Building a superpotential for a Navarro–Frenk–White halo, one function at a time

In the continuum in three dimensions, H = −½∇² + V(r) (ħ = 1, unit mass), with V(r) = −50 ln(1 + r)/r. Bound the lowest level E with ℓ = 0 and with ℓ = 1 by factorizing H. Errors are relative to the binding energy.

Bounds are rounded outwards (lower ones down, upper ones up). Errors come from the printed numbers, unless stated otherwise.

For ℓ = 0 and any φ(r), let A = d/dr − 1/r + φ. On reduced radial functions H = ½A†A + L, where L = V + ½(φ′ + 2φ/r − φ²), so E ≥ inf L (Barta), as A†A ≥ 0. If the solution of Au = 0 has a finite norm and energy, it gives the upper bound ⟨L⟩. Maximizing inf L is a convex problem. Of 27 candidate terms, each step adds the one that does best and can be rounded and proved in interval arithmetic, with near ties going to the shorter formula. A few of the others, picked by rank, are compared with it, using unrounded and uncertified optima. The tables give each step's bounds, L at a few radii, and the time to round and prove the lower bound. Errors are measured from the middle of the node count's interval.

1. Alone, r e^(−r) leaves an error of 0.98%. Using r/√(0.04 + r²) instead would make it 3.7 times as large, and using r/(1 + r²) instead would make it 4.1 times as large. With φ = 8.4r e^(−r), L = −50 ln(1 + r)/r + 12.6e^(−r) − 4.2r e^(−r) − 35.28r²e^(−2r) ≥ −37.47, tightest at r ≈ 0.58.
2. Adding r e^(−r²) removes 11% of the error. That gain would be 92% as large with e^(−10r), 82% with a constant and 48% with r/√(4 + r²). With φ = 10r e^(−r) − 1.4r e^(−r²), L = −50 ln(1 + r)/r + 15e^(−r) − 5r e^(−r) − 50r²e^(−2r) − 2.1e^(−r²) + 1.4r²e^(−r²) + 14r²e^(−r(1 + r)) − 0.98r²e^(−2r²) ≥ −37.43, tightest at r ≈ 0.49.
3. Adding r e^(−0.25r²) removes 83% of the error. That gain would be 99% as large with r/(4 + r²), under 1% with 1/√r and under 1% with a constant. With φ = 10r e^(−r) − 2.94r e^(−r²) + 1.5r e^(−0.25r²), L = −50 ln(1 + r)/r + 15e^(−r) − 5r e^(−r) + 2.25e^(−0.25r²) − 0.375r²e^(−0.25r²) − 50r²e^(−2r) − 15r²e^(−r(1 + 0.25r)) − 1.125r²e^(−0.5r²) − 4.41e^(−r²) + 2.94r²e^(−r²) + 29.4r²e^(−r(1 + r)) + 4.41r²e^(−1.25r²) − 4.3218r²e^(−2r²) ≥ −37.162, tightest at r ≈ 0, 0.50 and 1.1.
4. Adding r e^(−10r) removes 79% of the error. That gain would be 97% as large with r/(0.01 + r²). With φ = 8.5r e^(−r) − 2.18r e^(−r²) + 1.792r e^(−0.25r²) + 0.6r e^(−10r), φ′ = 8.5(1 − r)e^(−r) + 2.18(2r² − 1)e^(−r²) + 0.896(2 − r²)e^(−0.25r²) + (0.6 − 6r)e^(−10r) and L ≥ −37.119, tightest at r ≈ 0.45 and 0.90.
5. Adding r/(4 + r²) removes 54% of the error. That gain would be 97% as large with r/√(4 + r²). With φ = 8.1r e^(−r) − 1.82r e^(−r²) − 2.6r e^(−0.25r²) + 0.87r e^(−10r) + 17.407r/(4 + r²), φ′ = 8.1(1 − r)e^(−r) + 1.82(2r² − 1)e^(−r²) + 1.3(r² − 2)e^(−0.25r²) + (0.87 − 8.7r)e^(−10r) − 17.407(2 + r)(r − 2)/(4 + r²)² and L ≥ −37.1128, tightest at r ≈ 0.21, 0.52 and 1.0.

A validated node count gives −37.1074857 < E < −37.1074856.
step | lower | error | upper | error | L(0.08) | L(0.28) | L(0.49) | L(0.77) | L(1) | time
1 | −37.47 | 0.98% | u ∉ L² | – | −36.97 | −37.03 | −37.41 | −37.22 | −36.34 | 20 ms
2 | −37.43 | 0.87% | u ∉ L² | – | −36.90 | −37.18 | −37.42 | −37.02 | −36.24 | 60 ms
3 | −37.162 | 0.15% | u ∉ L² | – | −36.937 | −37.051 | −37.162 | −37.117 | −37.148 | 0.1 s
4 | −37.119 | 0.031% | u ∉ L² | – | −37.094 | −37.114 | −37.118 | −37.114 | −37.109 | 0.2 s
5 | −37.1128 | 0.014% | −37.107427 | 0.00016% | −37.0294 | −37.1096 | −37.1125 | −37.1066 | −37.1123 | 0.3 s

Refitting without one term multiplies the final unrounded error by 49 (r e^(−r)), 14 (r e^(−r²)), 1.5 (r e^(−0.25r²)), 9.6 (r e^(−10r)) and 2.0 (r/(4 + r²)). At step 5 the dual optimum (uncertified), the lowest-energy distribution that these terms can't rule out, puts probabilities 0.237, 0.640 and 0.123 at r ≈ 0.199, 0.541 and 1.05. Its ⟨r⟩ ≈ 0.523 and ⟨V⟩ ≈ −40.6 compare with the true 0.523 and −40.6.

For ℓ = 1, L = V + ½(φ′ + 4φ/r − φ²).

1. Alone, r/√(0.25 + r²) leaves an error of 1.6%. Using r e^(−r) instead would make it 1.2 times as large, and using r/(1 + r²) instead would make it 1.7 times as large. With φ = 3.4r/√(0.25 + r²), L = −50 ln(1 + r)/r + 8.5/√(0.25 + r²) − 5.78r²/(0.25 + r²) − 1.7r²/(0.25 + r²)^(3/2) ≥ −33.19, tightest at r ≈ 0.77. Here u = r² exp(−3.4√(0.25 + r²)).
2. Adding r e^(−r²) removes 51% of the error. That gain would be 42% as large with r e^(−0.5r). With φ = 4.7r/√(0.25 + r²) − 2.4r e^(−r²), L = −50 ln(1 + r)/r + 11.75/√(0.25 + r²) − 11.045r²/(0.25 + r²) − 2.35r²/(0.25 + r²)^(3/2) − 6e^(−r²) + 2.4r²e^(−r²) + 11.28r²e^(−r²)/√(0.25 + r²) − 2.88r²e^(−2r²) ≥ −32.93, tightest at r ≈ 0.67 and 1.7. Here u = r² exp(−4.7√(0.25 + r²) − 1.2e^(−r²)).
3. Adding r e^(−r) removes 36% of the error. That gain would be 66% as large with r e^(−0.25r²). With φ = −3r/√(0.25 + r²) − 5.5r e^(−r²) + 21.8r e^(−r), φ′ = −6/(1 + 4r²)^(3/2) + (11r² − 5.5)e^(−r²) + 21.8(1 − r)e^(−r) and L ≥ −32.84, tightest at r ≈ 0.63 and 1.2.

A validated node count gives −32.68324 < E < −32.68323.
step | lower | error | upper | error | L(0.2) | L(0.51) | L(0.78) | L(1.1) | L(2) | time
1 | −33.19 | 1.6% | −32.620 | 0.19% | −31.03 | −32.66 | −33.19 | −32.65 | −29.56 | 50 ms
2 | −32.93 | 0.76% | −32.6780 | 0.016% | −30.86 | −32.68 | −32.86 | −32.63 | −32.77 | 70 ms
3 | −32.84 | 0.48% | u ∉ L² | – | −30.26 | −32.75 | −32.79 | −32.81 | −29.73 | 0.1 s

At step 3 the dual optimum (uncertified), the lowest-energy distribution that these terms can't rule out, puts probabilities 0.73 and 0.27 at r ≈ 0.64 and 1.2. Its ⟨r⟩ ≈ 0.791 and ⟨V⟩ ≈ −37.1 compare with the true 0.809 and −37.0.

These factorizations alone put the excitation energy between 4.26 and 4.44.